Weighted Anderson clusters for the spin-(3/2, 3/2, ½, ½) Heisenberg polyacene strip

Each cell n ∈ ℤ has spins aₙ, bₙ, cₙ and dₙ of lengths 3/2, 3/2, ½ and ½ (ħ = 1), and

H = Σₙ [aₙ·cₙ + bₙ·dₙ + cₙ·aₙ₊₁ + dₙ·bₙ₊₁ − aₙ·bₙ].

Bound the ground-state energy per cell, e, by sharing each coupling among its copies in a finite cluster, equally and then optimally.

Gaps and percentage ranges come from the printed, rounded bounds, and the ranges are rounded outwards (lower ends down, upper ends up).

If the translates of K add up to H, then e is at least K's lowest level. All bounds are verified and rounded outwards. On the consecutive sites a₁, b₁, c₁, d₁, a₂, b₂ (written a₁…b₂), equal shares give

K = a₁·c₁ + b₁·d₁ + c₁·a₂ + d₁·b₂ − (1/2) (a₁·b₁ + a₂·b₂).

The lowest sectors of K begin at −4.537 for total spin 2 (41 multiplets), −5.057 for 3 (37), −5.578 for 4 (25) and −6.1021 for 5 (13). So e ≥ −6.103.

On a₁…c₂, equal shares give

K = (1/2) (a₁·c₁ + a₂·c₂) + b₁·d₁ + c₁·a₂ + d₁·b₂ − (1/2) (a₁·b₁ + a₂·b₂).

The lowest sectors of K begin at −5.260 for total spin 5/2 (78 multiplets), −5.708 for 7/2 (62), −6.161 for 9/2 (38) and −5.310 for 11/2 (18). So e ≥ −6.161.

The lowest multiplet has ⟨a₁·c₁⟩ = −0.81 and ⟨a₂·c₂⟩ = −1.12; ⟨a₁·b₁⟩ = 2.18 and ⟨a₂·b₂⟩ = 2.06. To first order, moving part of a positive coupling to a copy with a higher mean, or of a negative coupling to a copy with a lower mean, raises the level. Optimizing and rounding gives

K = 0.9 a₁·c₁ + 0.1 a₂·c₂ + b₁·d₁ + c₁·a₂ + d₁·b₂ − 0.4 a₁·b₁ − 0.6 a₂·b₂.

The lowest sectors of K begin at −5.058 for total spin 5/2, −5.576 for 7/2, −6.096 for 9/2 and −5.933 for 11/2. So e ≥ −6.096.

Matrix-product states of bond dimension χ give e ≤ −5.584 (χ = 2), −5.962 (χ = 4), −5.968 (χ = 8) and −5.969 (χ = 16 to 48). For 8 of the 15 clusters tried, picked by their results, the table has the lower bound with equal shares, that level's total spin, and the bound with optimized shares. A gap is the distance to −5.969 as a fraction of |e| ≈ 5.969.

cluster | spins | states | equal shares | total spin | gap | optimized | gap | time
c₁…d₂ | 6 | 256 | −6.647 | 1 | 11% | −6.647 | 11% | 0.01 s
b₁…c₂ | 6 | 512 | −6.350 | 3 | 6.4% | −6.350 | 6.4% | 0.01 s
d₁…a₃ | 6 | 512 | −6.350 | 3 | 6.4% | −6.350 | 6.4% | 0.01 s
a₁…b₂ | 6 | 1024 | −6.103 | 5 | 2.2% | −6.103 | 2.2% | 0.01 s
a₁…c₂ | 7 | 2048 | −6.161 | 9/2 | 3.2% | −6.096 | 2.1% | 0.06 s
a₁…d₂ | 8 | 4096 | −6.233 | 4 | 4.4% | −6.088 | 2.0% | 0.09 s
c₁…c₃ | 9 | 8192 | −6.243 | 7/2 | 4.6% | −6.083 | 1.9% | 0.3 s
c₁…d₃ | 10 | 16384 | −6.263 | 3 | 4.9% | −6.077 | 1.8% | 0.7 s

So −6.077 ≤ e ≤ −5.969. The lower bound comes from the row c₁…d₃, whose shares are listed below. The cluster c₁…d₂, which cuts a₁·c₁, b₁·d₁ on the left and c₂·a₃, d₂·b₃ on the right, leaves an optimized gap of 0.678, which is 5.1 times the 0.134 of a₁…b₂, which cuts c₀·a₁, d₀·b₁ on the left and a₂·c₂, b₂·d₂ on the right. On a₁…c₂ optimizing gains 0.065. With the rest kept equal, reweighting aₙ·cₙ alone recovers 99% of the unrounded gain; aₙ·bₙ alone, 29% (separate gains need not add up).

On c₁…d₃, the rounded shares below, listed from left to right, prove e ≥ −6.077. At the optimum, some state of the lowest level gives all copies of a term one mean. The means are uncertified.

term | copies' means at equal shares | new shares | common mean at the optimum | trial state
aₙ·cₙ | −0.94, −1.15 | 0.89, 0.11 | −0.983 | −0.959
bₙ·dₙ | −0.94, −1.15 | 0.89, 0.11 | −0.983 | −0.959
cₙ·aₙ₊₁ | −1.15, −0.94 | 0.11, 0.89 | −0.983 | −0.959
dₙ·bₙ₊₁ | −1.15, −0.94 | 0.11, 0.89 | −0.983 | −0.959
aₙ·bₙ | 2.08, 2.08 | −0.5, −0.5 | 2.145 | 2.135

The classical energy is −5.25, so fluctuations deepen it by 13.6 to 15.8%. Linear spin-wave theory gives −5.9333, above [−6.077, −5.969].

With coupling J on aₙ·bₙ, the cluster a₁…c₂ has these rounded best shares. The upper bounds use χ ≤ 16.

J | equal-share bound | shares of aₙ·cₙ | aₙ·bₙ | e ≥ | e ≤
−0.25 | −4.613 | 1, 0 | 0, −0.25 | −4.520 | −4.414
−0.5 | −5.116 | 1, 0 | −0.25, −0.25 | −5.039 | −4.919
−1.5 | −7.233 | 0.9, 0.1 | −0.7, −0.8 | −7.176 | −7.047
−2 | −8.320 | 0.9, 0.1 | −0.9, −1.1 | −8.267 | −8.140